Diffusion coefficient of a lattice gas whose particles have two internal states

Each site of an infinite chain is empty (0) or holds one particle, in state X or Y. Strings of adjacent sites change at these rates:
X0 ⇌ 0X: 4 both ways
XY ⇌ YX: 2 both ways
X ⇌ Y: 1 forward, 3/2 back
XX ⇌ YY: 1 forward, 9/4 back
In equilibrium the sites are independent, and 0, X, Y have probabilities 2/7, 3/7, 2/7. Particles are conserved, so there is no gap: if nothing else is conserved, hydrodynamics predicts that a wave of small wave number k relaxes at the rate Dk². Bound the Green–Kubo coefficient D.

Bounds are rounded outwards (lower ones down, upper ones up). Percentages come from the printed bounds, and the one after “at least” is rounded down.

The density is 5/7, and the particle number's variance per site is χ = 10/49. By the Varadhan–Spohn formula, Dχ is the infimum of ΣPc(d + δG)². The sum is over the forward moves, of probability P, rate c and particle displacement d, and δG is the change in any weighted count G of local patterns. G = 0 gives Dχ ≤ (6/49)(4) = 24/49, so D ≤ 12/5.

Upper bounds. Let N count a pattern, with * for any site. Scaling one count optimally removes b²/A, where b = ΣPc·d·δG and A = ΣPc·δG². For G = N(XY) − N(YX), the flux Pc splits by (d, δG), apart from (0, 0), as (0, −2): 48/2401, (0, −1): 540/2401, (0, 1): 300/2401, (1, 0): 600/2401, (1, 1): 480/2401, (1, 2): 96/2401. The distinct gains from a pattern of up to 3 sites that contains no 0, alone or less its mirror image:
G | b | A | D ≤
N(XY) | 48/343 | 1338/2401 | 2.228
N(XXY) | 144/2401 | 0.3358 | 2.348
N(XYY) | 96/2401 | 0.3088 | 2.375
N(XY) − N(YX) | 96/343 | 1896/2401 | 1.914
N(XXY) − N(YXX) | 288/2401 | 0.4278 | 2.236
N(XYY) − N(YYX) | 192/2401 | 0.3094 | 2.299
Together, N(XY) − N(YX), N(X*Y) − N(Y*X) and N(XYY) − N(YYX) have A = [[1896/2401,−540/2401,0.23062], [−540/2401,2220/2401,0.17778], [0.23062,0.17778,0.30936]] and b = (96/343, 0, 192/2401). The weights −A⁻¹b = (−0.433, −0.132, 0.140) remove b·A⁻¹b, and give D ≤ 1.861.

Lower bounds. Take other reversible rates a, of either sign, on the same moves, such that forward minus backward rates in a window equal h(window less its last site) − h(window less its first). Then ΣPa·δG = 0 for every G, and Cauchy–Schwarz gives Dχ ≥ (ΣPad)²/Σ(Pa²/c).
With each rule padded to 2 sites (an odd extra site goes on the right), take a = 17 for X0→0X, 14 for XY→YX, 2 for XX→YX, 3 for XY→YY, −2 for XX→YY, and otherwise 0. Then h = 17[X], where brackets test a pattern. So Dχ ≥ (102/49)²/(2295/98), and D ≥ 68/75.
With each rule padded to 3 sites (an odd extra site goes on the right), take a = 73 for X00→0X0, 73 for X0X→0XX, 73 for X0Y→0XY, 30 for XY0→YX0, 15 for XYX→YXX, 15 for XYY→YXY, 22 for 0XX→0YX, 22 for 0XY→0YY, −14 for XX0→XY0, −2 for XXX→XYX, −2 for XXY→XYY, −10 for YX0→YY0, −3 for YXX→YYX, −3 for YXY→YYY, −8 for XX0→YY0, 2 for XXX→YYX, 2 for XXY→YYY, and otherwise 0. Then h = 73[X*] − 22[XX] − 22[XY] + 33[YX] + 33[YY]. So Dχ ≥ (438/49)²/(250.03), and D ≥ 1.565.

Optimizing over all patterns, or all such rates, within a window:
sites | independent choices of a | D ≥ | D ≤ | seconds
2 | 2 | 0.9066 | 1.914 | <0.01
3 | 6 | 1.566 | 1.861 | 0.01
4 | 19 | 1.773 | 1.8550 | 0.09
5 | 55 | 1.830 | 1.8542 | 0.9
6 | 168 | 1.8460 | – | 1

So 1.8460 ≤ D ≤ 1.8542, a width of 0.44% of the upper bound. The uncorrelated estimate G = 0 is too high by at least 29%. With the same rates at other densities (a on 5 sites, G on 4):
density | bound from G = 0 | D ≥ | D ≤
5/23 | 2.400 | 2.204 | 2.218
5/11 | 2.400 | 2.015 | 2.037
15/17 | 2.400 | 1.720 | 1.745
45/47 | 2.400 | 1.673 | 1.697